Contact wells on a ring

(a) A particle on a ring of length 4 has H = −d²/dx² − Σgᵢδ(x − xᵢ) (ħ²/2m = 1), with g = (3, 1, 1/2, 1) at the points 0, 1, 2, 3. Enclose the lowest energy E₀.
(b) As in (a), with g = (3, 1, 1/2, 3/2).
(c) As in (a), with g = (3, 1, 1/2, 3).

Bounds are rounded outwards (lower ones down, upper ones up). Gaps and percentages come from the rounded numbers as printed.

(a) At fixed values v on the wells, the least ∫(ψ′² + κ²ψ²) is κv·Mv. A stretch of length L adds coth κL to M's diagonal at both ends and −1/sinh κL between them. So E₀ ≥ −κ² exactly when κM − diag g ≥ 0, and as no off-diagonal entry is positive it is enough that κ(Mv)ᵢ ≥ gᵢvᵢ for one positive v. Rational e^κ makes M rational.

κ = ln 8 gives (coth, 1/sinh) = (65/63, 16/63) for L = 1. With v = (1, 1, 1, 1),
  (14/9) ln 8 ≥ 3, as (Mv)₁ = 130/63 − 16/63 − 16/63 = 14/9
  (14/9) ln 8 ≥ 1, as (Mv)₂ = −16/63 + 130/63 − 16/63 = 14/9
  (14/9) ln 8 ≥ 1/2, as (Mv)₃ = −16/63 + 130/63 − 16/63 = 14/9
  (14/9) ln 8 ≥ 1, as (Mv)₄ = −16/63 − 16/63 + 130/63 = 14/9
so E₀ ≥ −ln²8 > −4.325.

κ = ln 5 gives (coth, 1/sinh) = (13/12, 5/12) for L = 1. With v = (6, 2, 1, 2),
  (34/3) ln 5 ≥ 18, as (Mv)₁ = 13 − 5/6 − 5/6 = 34/3
  (17/12) ln 5 ≥ 2, as (Mv)₂ = −5/2 + 13/3 − 5/12 = 17/12
  (1/2) ln 5 ≥ 1/2, as (Mv)₃ = −5/6 + 13/6 − 5/6 = 1/2
  (17/12) ln 5 ≥ 2, as (Mv)₄ = −5/2 − 5/12 + 13/3 = 17/12
so E₀ ≥ −ln²5 > −2.591.

κ = ln(9/2) gives (coth, 1/sinh) = (85/77, 36/77) for L = 1. Then v = (3, 1, 0, 1) has Mv = (438/77, 62/77, −72/77, 62/77), and κv·Mv = (1314/77 + 62/77 + 62/77) ln(9/2) < 27 + 1 + 1 = Σgv². So E₀ ≤ −ln²(9/2) < −2.262.

So −2.591 ≤ E₀ ≤ −2.262, a gap of 13% of |E₀|. Numerically (uncertified) E₀ ≈ −2.4894. On the same scale the lower bounds −4.325 and −2.591 miss it by 74% and 4.1%, and the upper by 9.1%.

(b) κ = ln 8 gives (coth, 1/sinh) = (65/63, 16/63) for L = 1. With v = (1, 1, 1, 1),
  (14/9) ln 8 ≥ 3, as (Mv)₁ = 130/63 − 16/63 − 16/63 = 14/9
  (14/9) ln 8 ≥ 1, as (Mv)₂ = −16/63 + 130/63 − 16/63 = 14/9
  (14/9) ln 8 ≥ 1/2, as (Mv)₃ = −16/63 + 130/63 − 16/63 = 14/9
  (14/9) ln 8 ≥ 3/2, as (Mv)₄ = −16/63 − 16/63 + 130/63 = 14/9
so E₀ ≥ −ln²8 > −4.33.

κ = ln(11/2) gives (coth, 1/sinh) = (125/117, 44/117) for L = 1. With v = (2, 1, 1, 1),
  (412/117) ln(11/2) ≥ 6, as (Mv)₁ = 500/117 − 44/117 − 44/117 = 412/117
  (118/117) ln(11/2) ≥ 1, as (Mv)₂ = −88/117 + 250/117 − 44/117 = 118/117
  (18/13) ln(11/2) ≥ 1/2, as (Mv)₃ = −44/117 + 250/117 − 44/117 = 18/13
  (118/117) ln(11/2) ≥ 3/2, as (Mv)₄ = −88/117 − 44/117 + 250/117 = 118/117
so E₀ ≥ −ln²(11/2) > −2.91.

κ = ln(9/2) gives (coth, 1/sinh) = (85/77, 36/77) for L = 1. Then v = (2, 1, 0, 1) has Mv = (268/77, 14/11, −72/77, 14/11), and κv·Mv = (536/77 + 14/11 + 14/11) ln(9/2) < 12 + 1 + 3/2 = Σgv². So E₀ ≤ −ln²(9/2) < −2.26.

So −2.91 ≤ E₀ ≤ −2.26, a gap of 25% of |E₀|. Numerically (uncertified) E₀ ≈ −2.571. On the same scale the lower bounds −4.33 and −2.91 miss it by 68% and 13%, and the upper by 12%.

(c) κ = ln 8 gives (coth, 1/sinh) = (65/63, 16/63) for L = 1. With v = (1, 1, 1, 1),
  (14/9) ln 8 ≥ 3, as (Mv)₁ = 130/63 − 16/63 − 16/63 = 14/9
  (14/9) ln 8 ≥ 1, as (Mv)₂ = −16/63 + 130/63 − 16/63 = 14/9
  (14/9) ln 8 ≥ 1/2, as (Mv)₃ = −16/63 + 130/63 − 16/63 = 14/9
  (14/9) ln 8 ≥ 3, as (Mv)₄ = −16/63 − 16/63 + 130/63 = 14/9
so E₀ ≥ −ln²8 > −4.325.

κ = ln 6 gives (coth, 1/sinh) = (37/35, 12/35) for L = 1. With v = (25, 7, 6, 25),
  (1466/35) ln 6 ≥ 75, as (Mv)₁ = 370/7 − 12/5 − 60/7 = 1466/35
  (146/35) ln 6 ≥ 7, as (Mv)₂ = −60/7 + 74/5 − 72/35 = 146/35
  (12/7) ln 6 ≥ 3, as (Mv)₃ = −12/5 + 444/35 − 60/7 = 12/7
  (1478/35) ln 6 ≥ 75, as (Mv)₄ = −60/7 − 72/35 + 370/7 = 1478/35
so E₀ ≥ −ln²6 > −3.211.

κ = ln(11/2) gives (coth, 1/sinh) = (125/117, 44/117) for L = 1. Then v = (2, 1, 1, 2) has Mv = (368/117, 118/117, 118/117, 368/117), and κv·Mv = (736/117 + 118/117 + 118/117 + 736/117) ln(11/2) < 12 + 1 + 1/2 + 12 = Σgv². So E₀ ≤ −ln²(11/2) < −2.906.

So −3.211 ≤ E₀ ≤ −2.906, a gap of 9.6% of |E₀|. Numerically (uncertified) E₀ ≈ −3.1837. On the same scale the lower bounds −4.325 and −3.211 miss it by 36% and 0.86%, and the upper by 8.7%.